O(3) quantum rotors on the lattice of corner-sharing octahedra

Each site of the infinite lattice of corner-sharing octahedra (the anion sites of a cubic perovskite) has a unit vector n with 3 components, whose squared angular momentum L² has levels l(l + 1). A site has 8 neighbours.
H = ½ Σ L_i² − (1/8) Σ_⟨ij⟩ n_i·n_j.
Bound the ground-state energy per site, e.

Bounds are rounded outwards (lower ones down, upper ones up). Gaps come from the printed bounds.

Write the coupling as −½n·γn, where the matrix γ has 1/8 on bonds. Then −1 ≤ γ ≤ 1, and dropping L² gives e ≥ −1/2. Next give each bond the share |γ_ij| of its ends' kinetic energy. Its ground state is rotation invariant, and there it is |γ_ij| times the pendulum L² − cos θ, with cos θ = n_i·n_j, which is tridiagonal on the zonal harmonics C_l, since cos θ C_l = ((l + 1)C_(l+1) + l C_(l−1))/(2l + 1). Its off-diagonal entries are negative, so putting any positive numbers in place of the C_l bounds it by the least ratio of a row's value to its C_l. Successive ratios C_l/C_(l−1) = 0.158, 0.072, 1, 1, … give at least −0.1581. The shares add up to ½ per site, so e ≥ −0.0791.

Completing a square gives L_i² ≥ div F_i − F_i² for any tangent field F_i. For a matrix B = b(γ), let F_i be the part of (Bn)_i tangent to the sphere, and s = n_i·(Bn)_i. Then L_i² ≥ 2(B_ii − s) + s² − (Bn)_i², and s² − 2s ≥ −1. What is left of H is a quadratic form in unit vectors, which its extreme eigenvalue bounds, so
e ≥ tr b − 1/2 − ½ max(b² + γ),
with the trace taken per site and the maximum over −1 ≤ γ ≤ 1. Closed walks give tr γ² = 8/8² = 1/8, tr γ³ = 16/8³ = 1/32, tr γ⁴ = 168/8⁴, tr γ⁵ = 720/8⁵ and tr γ⁶ = 5408/8⁶, while tr γ = 0.
b = 1.16 − 0.431γ has tr b = 1.16 and b² + γ = 1.3456 + 0.00008γ + 0.185761γ² ≤ 1.5315, so e ≥ −0.1058.
b = 1.105 − 0.471γ − 0.161γ² has tr b ≈ 1.08488 and b² + γ = 1.221025 − 0.04091γ − 0.133969γ² + 0.151662γ³ + 0.025921γ⁴ ≤ 1.2238, so e ≥ −0.0271.
b = 1.091 − 0.461γ − 0.133γ² − 0.061γ³ has tr b ≈ 1.07247 and b² + γ = 1.190281 − 0.005902γ − 0.077685γ² − 0.010476γ³ + 0.073931γ⁴ + 0.016226γ⁵ + 0.003721γ⁶ ≤ 1.1904, so e ≥ −0.0228.
The spherical model's b = √(1.126 − γ) has tr b ≥ 1.04465 by Gauss quadrature, so e ≥ −0.0184.

From above, independent rotors with |ψ|² = exp(κ cos θ) have ⟨cos θ⟩ = m(κ) = coth κ − 1/κ and energy ¼κm − ½m². No κ that was tried goes below 0. Let h = γn. The Jastrow state |ψ|² = exp(½β Σ n·h) has, by parts, the energy (¼β − ½)⟨n·h⟩. Take β = 0.94. Given the neighbours, n·h has the mean |h|m(β|h|). As m(x)/x falls, |h| ≤ 1, and ⟨h²⟩ ≥ 1/8 by Griffiths' inequality, ⟨n·h⟩ ≥ (1/8)m(0.94) ≥ 0.03703, and e ≤ −0.0098. If |ψ|² is the distribution of the directions of correlated Gaussian vectors, the bound is only −0.0081.

The table collects the lower bounds, by the degree of b. Gaps to −0.0098 are relative to the best trial state's |e|, 0.0098.
method | e ≥ | gap | seconds
single bonds | −0.0791 | 707% | –
degree 1 | −0.1058 | 980% | 0.005
degree 2 | −0.0271 | 177% | 0.01
degree 3 | −0.0228 | 133% | 0.01
degree 5 | −0.0189 | 93% | 0.01
degree 8 | −0.0184 | 88% | 0.05
square root | −0.0184 | 88% | 0.2
So −0.0184 ≤ e ≤ −0.0098. Second-order perturbation theory gives −(4 × 1/64)/6 ≈ −0.0104, which isn't excluded. Spin waves give −1/2 + 0.979 ≈ 0.48, above a trial state.

With N components, the coupling scaled as N(N − 1), and the better lower bound's gap relative to the size of the upper bound:
N | factor | e ≥ (bonds) | e ≥ (square root) | e ≤ | state | gap
2 | 1/3 | −0.0267 | −0.0092 | −0.0033 | Jastrow | 179%
5 | 10/3 | −0.2600 | −0.0493 | −0.0324 | Jastrow | 52%
9 | 12 | −0.931 | −0.158 | −0.122 | Gaussian | 30%
16 | 40 | −3.082 | −0.494 | −0.429 | Gaussian | 15%
32 | 496/3 | −12.684 | −1.966 | −1.835 | Gaussian | 7.1%